Weighted clusters for the spin-1/2 XY model on a six-coordinated trigonal net, J = (−1, −1, −1), Δ = 0

Spins 1/2 sit on an infinite six-coordinated trigonal net. Its 3D cell has three sites (A1 to A3), and A2(0,1,0) is A2 shifted by (0,1,0) cells. Each cell's nine bonds form three symmetry classes:
class 1, J₁ = −1: A1–A2, A1–A3, A2–A3 (making triangles)
class 2, J₂ = −1: A1–A2(0,1,0), A1–A3(1,1,1), A2–A3(1,0,0) (making chains)
class 3, J₃ = −1: A1–A1(0,0,1), A2–A2(0,0,1), A3–A3(0,0,1) (making chains)
H = Σ J (SˣᵢSˣⱼ + SʸᵢSʸⱼ + Δ SᶻᵢSᶻⱼ) counts each bond once, with Δ = 0 and ħ = 1. Bound the ground-state energy per site, e.

Bounds are rounded outwards (lower ones down, upper ones up). Unless stated otherwise, gaps and percentages come from the printed numbers.

Let t₁, t₂, t₃ be the means of ⟨SˣSˣ + SʸSʸ⟩ over each class and z₁, z₂, z₃ those of ⟨SᶻSᶻ⟩ over each class. Then e = −t₁ − t₂ − t₃. One bond splits by its total Sᶻ, with levels −0.5, 0.5, 0. Term by term, e ≥ −3 × 0.5 = −1.5000.

Any state bounds e from above. These repeat a unit along the given cell vectors, perhaps with commuting or disjoint gates on top, so that interval arithmetic can evaluate them on the infinite lattice.
optimized unit | repeated by | e ≤
three unentangled spins | (1,0,0) (0,1,0) (0,0,1) | −0.75 + 10⁻⁶
three spins with 9 commuting gates exp(−iθSᶻSᶻ), one a bond, in local axes | (1,0,0) (0,1,0) (0,0,1) | −0.7876
one 15-site cluster | (1,1,2) (1,0,−2) (0,1,−1) | −0.7749
one 15-site cluster joined by three 4-site and one 3-site gate | (1,1,2) (1,0,−2) (0,1,−1) | −0.7873

For Anderson's cluster bound, spread one cell's total couplings, −3 for t₁, −3 for t₂, −3 for t₃, 0 for z₁, 0 for z₂ and 0 for z₃, over the matching terms in a cluster, to make an operator W. Averaged over its symmetry copies, ⟨W⟩ = 3e in the ground state, so e ≥ λ/3 for its lowest eigenvalue λ. The weights can be tuned, and other terms added with weights that cancel over equivalent places, since neither changes that average. These are five of 38 clusters tried with tuned weights, each the best trade-off of bound and simplicity in its size range, except IV, picked as a weaker contrast:
I, a square with four of its 14 neighbours: A1, A1(0,0,−1), A3(1,1,0), A2(0,1,0), A2, A3(0,0,−1), A3, A2(0,0,−1)
II, A1 with its six neighbours and two further sites: A1, A2, A3, A1(0,0,1), A1(0,0,−1), A2(0,1,0), A3(1,1,1), A2(0,1,1), A3(1,1,0)
III, A1 with its six neighbours and four further sites: A1, A2, A3, A1(0,0,1), A1(0,0,−1), A2(0,1,0), A3(1,1,1), A2(0,1,1), A3(1,1,0), A3(0,1,0), A2(1,1,1)
IV, a class-3 bond with eight of its ten neighbours and two further sites: A1, A1(0,0,1), A3, A2(0,0,1), A2, A3(0,0,1), A2(0,1,1), A3(1,1,1), A2(0,1,0), A3(1,1,2), A3(0,0,−1), A2(0,0,2)
V, a class-2 bond with its ten neighbours and two further sites: A1, A2(0,1,0), A3(1,1,0), A3(1,1,1), A1(0,0,−1), A2(0,1,1), A1(0,0,1), A2(0,1,−1), A3, A3(0,1,0), A2, A1(0,1,0), A1(1,1,0), A2(1,1,1)

The table has certified lower bounds on e, with the number of free weights in brackets. The gap is from a row's best bound to the best trial state's energy, relative to that energy's magnitude, 0.7876.
cluster | sites | bonds by class | equal weights | tuned weights | added pair terms | added four-site terms | gap | seconds
I | 8 | 6+3+3 | −0.9358 | −0.8942 (8) | −0.8935 (12) | −0.8930 (62) | 13% | 1
II | 9 | 3+6+4 | −0.8937 | −0.8550 (8) | −0.8486 (14) | not run | 7.7% | 0.7
III | 11 | 5+6+4 | −0.8778 | −0.8448 (10) | −0.8389 (26) | not run | 6.5% | 2
IV | 12 | 6+5+7 | −0.8686 | −0.8487 (14) | −0.8441 (32) | not run | 7.2% | 4
V | 14 | 8+7+5 | −0.8663 | −0.8318 (16) | −0.8286 (54) | not run | 5.2% | 38
On V, tuned weights close 44% of the gap from −0.8663 and added pair terms 4.1%. The 11 sites of III beat the 12 of IV by 0.0052.

Number the sites of III from 1 to 11. Each row's terms share its weight evenly.
for | terms | equal weight | mean in a ground state of that W | tuned weight
t₁ | 1–2, 1–3 | −1.2 | 0.262 | −2.13
t₁ | 2–3 | −0.6 | 0.386 | 0.526
t₁ | 6–10, 7–11 | −1.2 | 0.326 | −1.396
t₂ | 1–6, 1–7 | −1 | 0.238 | −3.693
t₂ | 4–8, 5–9 | −1 | 0.307 | 0.556
t₂ | 6–9, 7–8 | −1 | 0.260 | 0.137
t₃ | 1–4, 1–5 | −1.5 | 0.293 | −1.523
t₃ | 6–8, 7–9 | −1.5 | 0.300 | −1.477
z₁ | 1–2, 1–3 | 0 | −0.034 | 0.216
z₁ | 2–3 | 0 | −0.136 | 0.629
z₁ | 6–10, 7–11 | 0 | −0.086 | −0.845
z₂ | 1–6, 1–7 | 0 | −0.023 | −1.53
z₂ | 4–8, 5–9 | 0 | −0.070 | 0.721
z₂ | 6–9, 7–8 | 0 | −0.037 | 0.809
z₃ | 1–4, 1–5 | 0 | −0.057 | 0.858
z₃ | 6–8, 7–9 | 0 | −0.066 | −0.858
Equal weights let t₁ be 0.262 on 1–2 but 0.386 on the equivalent 2–3. Tuning gives these two terms the weights −1.1 and 0.53, and both means become 0.287 in a mixture of the tuned W's lowest states. For total Sᶻ = 1/2, 3/2, 5/2, 7/2, 9/2, W's lowest levels are −2.5343, −2.4498, −2.2649, −1.9420, −1.4008, and no other sector goes below the least of them. With these rounded weights, interval Cholesky factorization proves W ≥ −2.5344, so e ≥ −0.8448.

That optimum still tells apart operators that the lattice makes equivalent. Added terms equalize the sets (a), (b) and (c) in turn, each the best of up to four tried, using four of the 16 further free weights.
set | added terms | mean just before its turn | weight
(a) | SˣSˣ + SʸSʸ on 1–8, 1–9 | 0.237 | −0.6
(a) | SˣSˣ + SʸSʸ on 4–7, 5–6 | 0.261 | 0.3
(a) | SˣSˣ + SʸSʸ on 6–7 | 0.256 | 0.3
(b) | SˣSˣ + SʸSʸ on 1–10, 1–11 | 0.241 | −0.5
(b) | SˣSˣ + SʸSʸ on 2–7, 3–6 | 0.266 | 0.5
(c) | Sᶻ₂Sᶻ₆, Sᶻ₃Sᶻ₇ | −0.031 | −0.1
(c) | Sᶻ₈Sᶻ₁₁, Sᶻ₉Sᶻ₁₀ | −0.017 | 0.1
The 16 earlier weights are now −2.5, 0.1, −0.6, −3.8, 0.5, 0.3, −2, −1, 0.2, 0.2, −0.4, −1.3, 0.7, 0.6, 0.7, −0.7. With this rounding, W ≥ −2.5227, so e ≥ −0.8409, a gain of 0.0039. With unrounded weights, the three steps bring 59%, 35% and 6% of the gain. The table's −0.8389 comes from a separate certificate, with all 26 free weights tuned to seven decimals.

The best lower bound is the table's entry for V with added pair terms, whose certificate isn't printed. So −0.8286 ≤ e ≤ −0.7876, which is 0.0376 to 0.0786 below the unentangled state's −0.75. Quantum Monte Carlo on 1296 sites at temperature 1/40 gives an uncertified −0.7937 ± 0.0002, 85% of the way from the lower bound to the upper.
uncertified mean | optimum of cluster V | best trial state | difference × coefficient in e
t₁ | 0.2804 | 0.2656 | 0.0148
t₂ | 0.2685 | 0.2610 | 0.0075
t₃ | 0.2796 | 0.2610 | 0.0186
z₁ | −0.0336 | −0.0247 | 0.0000
z₂ | −0.0313 | −0.0235 | 0.0000
z₃ | −0.0340 | −0.0235 | 0.0000
The last column adds up to 0.0409, which differs from cluster V's gap of 0.0410 owing to rounding.

Retuning cluster III, without added terms, at other values of Δ gives these bounds, beside some of its uncertified means:
Δ | e ≥ | z₁ | z₂ | z₃
−0.6 | −0.9231 | −0.05 | −0.04 | −0.06
−0.4 | −0.8950 | −0.05 | −0.04 | −0.05
−0.2 | −0.8690 | −0.04 | −0.03 | −0.05
0.2 | −0.8222 | −0.04 | −0.03 | −0.04
0.4 | −0.8013 | −0.04 | −0.03 | −0.04
0.8 | −0.7650 | −0.03 | −0.02 | −0.03
Used as a trial state at another Δ, the original ground state has energy e + (−z₁ − z₂ − z₃)(Δ), which can't be below that row's bound. Since e ≤ −0.7876, Δ = 0.8 gives z₁ + z₂ + z₃ ≤ (−0.7650 + 0.7876)/(−0.8) ≤ −0.028 and Δ = −0.6 gives z₁ + z₂ + z₃ ≥ (−0.9231 + 0.7876)/0.6 ≥ −0.226.